Choosing moments to bound the energy of a sawtooth ring of 3 triangles in the Hubbard model

The six sites have one orbital each, and the nine bonds are 1–2–3, 1–3, 1–4, 1–5, 2–4, 2–6, 3–5 and 3–6. The Hamiltonian is H = −t Σ hᵢⱼ + U Σ nᵢ↑nᵢ↓, where hᵢⱼ = Σσ (c†ᵢσ cⱼσ + h.c.) hops along a bond. Here t = 1 and U = 6, so energies are in units of t.

E₀ is the lowest energy of this finite lattice model with eight electrons. Which of nine families of constraints raise a lower bound on it most cheaply?

Bounds are rounded outwards (lower ones down, upper ones up). Unless stated otherwise, gaps and percentages come from the printed numbers.

The one-electron levels are −3.236, −0.618 (twice), 1.236 and 1.618 (twice), so eight free electrons close a shell below a gap of 0.382, at a total of −6.47. With the interaction, the best determinant found, with Sᶻ = 1, gives E₀ ≤ 7.8300, and a numerical eigenvector of spin 0 over 225 determinants gives E₀ ≤ 7.2910. Their difference, 0.5390, serves as the correlation energy.

A ground state makes the matrix ⟨A†B⟩ positive semidefinite for A, B in any list of operators, and has ⟨A†(Σnᵢ − 8)⟩ = 0, so the least ⟨H⟩ under these conditions is a lower bound. The first list has 1, cᵢσ, nᵢ, nᵢ↑nᵢ↓, cᵢ↑cᵢ↓, the spins Sᵢ and their adjoints. Averaging over spin rotations and the six permutations of the sites that preserve H leaves 30 unknown moments, and the bound is 5.5278. No state has the optimal moments found. They make site 1 empty, single and double with probabilities p₀ = 0.000, p₁ = 0.965 and p₂ = 0.035, for which Cauchy–Schwarz limits √(⟨h₁₂⟩² + ⟨h₁₃⟩² + ⟨h₁₄⟩² + ⟨h₁₅⟩²) to √(8p₁)(√p₀ + √p₂) = 0.52, yet they have √(0.965² + 0.965² + 0.596² + 0.596²) = 1.60.

At site 1 the equations of motion are
  [c₁↑, H] = −c₂↑ − c₃↑ − c₄↑ − c₅↑ + 6n₁↓c₁↑,
  [n₁↓c₁↑, H] = 6n₁↓c₁↑ − (n₁↓c₂↑ − S⁻₁c₂↓ + c†₂↓c₁↑c₁↓) − (n₁↓c₃↑ − S⁻₁c₃↓ + c†₃↓c₁↑c₁↓) − (n₁↓c₄↑ − S⁻₁c₄↓ + c†₄↓c₁↑c₁↓) − (n₁↓c₅↑ − S⁻₁c₅↓ + c†₅↓c₁↑c₁↓).
They suggest some of these nine candidates, each taken together with adjoints, spin-rotated images and i ↔ j:
- Hubbard operators: nᵢ↓cᵢ↑ on the 6 sites
- bond hops: c†ᵢσ cⱼσ′ on the 9 bonds
- spin-dressed electrons: Sᶻᵢcⱼ↑ + S⁻ᵢcⱼ↓ on the 9 bonds
- charge-dressed electrons: nᵢcⱼ↑ on the 9 bonds
- electron triples: cᵢ↑cᵢ↓cⱼ↑ on the 9 bonds
- assisted hops: Σσ (nᵢ,−σ − ½)c†ᵢσ cⱼσ on the 9 bonds
- distant spin dressings: Sᶻᵢcₖ↑ + S⁻ᵢcₖ↓ on the 6 pairs i, k two bonds apart
- three-site operators: the spin-½ parts of c†cc, one factor per site, on the 13 connected triples
- three-site density matrices: ρ ⪰ 0 on the 13 connected triples

Each round tries every candidate left. The table gives the share of the remaining gap that it closes, and in brackets the moments that it adds. Of those that close at least 2% and a third of the round's largest share, the best per added moment is kept. A row ends when its family is kept. We stop after six rounds. Figures for sets whose bounds aren't printed use unrounded values.

candidate | round 1 | round 2 | round 3 | round 4 | round 5 | round 6
Hubbard operators | 31% (10)
bond hops | 60% (44) | 44% (41) | 4% (30) | 4% (25) | 3% (12) | 17% (32)
spin-dressed electrons | 0% (43) | 68% (46)
charge-dressed electrons | 12% (42) | 39% (45) | 30% (62) | 21% (69) | 10% (44) | 9% (44)
electron triples | 0% (43) | 0% (39) | 0.1% (34) | <0.1% (34) | 2% (11) | 2% (11)
assisted hops | 26% (90) | 29% (83) | 0.1% (79) | 0.1% (79) | 18% (26)
distant spin dressings | 0% (24) | 14% (26) | 29% (42)
three-site operators | 2% (253) | 24% (300) | 50% (323) | 54% (339) | 45% (285) | 37% (285)
three-site density matrices | 76% (182) | 70% (172) | 54% (141) | 43% (135)

round | added | moments | largest block | seconds for the kept set | E₀ ≥ | gap/correlation energy
1 | Hubbard operators | 40 | 8 | 0.03 | 6.0663 | 227%
2 | spin-dressed electrons | 86 | 17 | 0.07 | 6.8939 | 74%
3 | distant spin dressings | 128 | 24 | 0.1 | 7.0095 | 52%
4 | three-site density matrices | 263 | 24 | 0.2 | 7.1292 | 30%
5 | assisted hops | 289 | 26 | 0.3 | 7.1579 | 25%
6 | bond hops | 321 | 35 | 0.5 | 7.1803 | 21%

The spin-dressed electrons work together with the Hubbard operators: they raise the bound by under 0.001 in round 1, but by 0.8276 in round 2. Once the spin-dressed electrons are in, the gain from three-site density matrices falls from 0.861 to 0.213. Leaving one family out of the final set multiplies its gap by 1.20 (Hubbard operators), 1.20 (spin-dressed electrons), 1.07 (distant spin dressings), 1.88 (three-site density matrices), 1.42 (assisted hops) and 1.20 (bond hops).

Here are some uncertified moments of the optima found, beside the symmetry-averaged trial state's. Spin correlations are left out where the energy needn't fix them yet.

moment | round 1 | round 2 | round 6 | trial state
⟨n₁⟩ | 1.285 | 1.335 | 1.318 | 1.318
⟨n₄⟩ | 1.382 | 1.331 | 1.349 | 1.348
⟨n₁↑n₁↓⟩ | 0.285 | 0.350 | 0.337 | 0.341
⟨n₄↑n₄↓⟩ | 0.383 | 0.336 | 0.355 | 0.353
⟨h₁₂⟩ | 0.395 | 0.411 | 0.447 | 0.458
⟨h₁₄⟩ | 0.795 | 0.702 | 0.655 | 0.638
⟨S₁·S₂⟩ | – | 0.001 | −0.035 | −0.088
⟨S₁·S₄⟩ | – | −0.046 | −0.018 | −0.003

The mean occupations per one-electron orbital, each rounded on its own, are:

level | round 1 | round 2 | round 6 | trial state
−3.236 | 1.999 | 1.959 | 1.978 | 1.983
−0.618 | 1.993 | 1.911 | 1.823 | 1.782
1.236 | 0.740 | 0.872 | 1.201 | 1.444
1.618 | 0.637 | 0.674 | 0.587 | 0.505

With the multipliers checked in interval arithmetic, the families kept give 7.1803 ≤ E₀ ≤ 7.2910. For other values of U, here is the bracket with the first list and Hubbard operators, and the share of it that one more family closes.

U | −8 | −2 | 1 | 2 | 4 | 8 | 16
E₀ ≤ | −34.134 | −12.577 | −3.812 | −1.387 | 3.069 | 11.420 | 27.637
E₀ ≥ | −34.706 | −12.911 | −4.047 | −1.978 | 2.055 | 10.071 | 26.079
bond hops | 17% | 29% | 50% | 46% | 44% | 44% | 42%
spin-dressed electrons | 18% | 35% | 77% | 72% | 68% | 68% | 68%
charge-dressed electrons | 76% | 59% | 45% | 36% | 37% | 40% | 43%
electron triples | 0% | 0% | 0% | 0% | 0% | 0% | 0%
assisted hops | 7% | 0% | 16% | 21% | 26% | 31% | 37%
distant spin dressings | 2% | 5% | 23% | 16% | 14% | 14% | 14%
three-site operators | 14% | 24% | 44% | 28% | 24% | 24% | 24%
three-site density matrices | 69% | 60% | 76% | 71% | 70% | 71% | 71%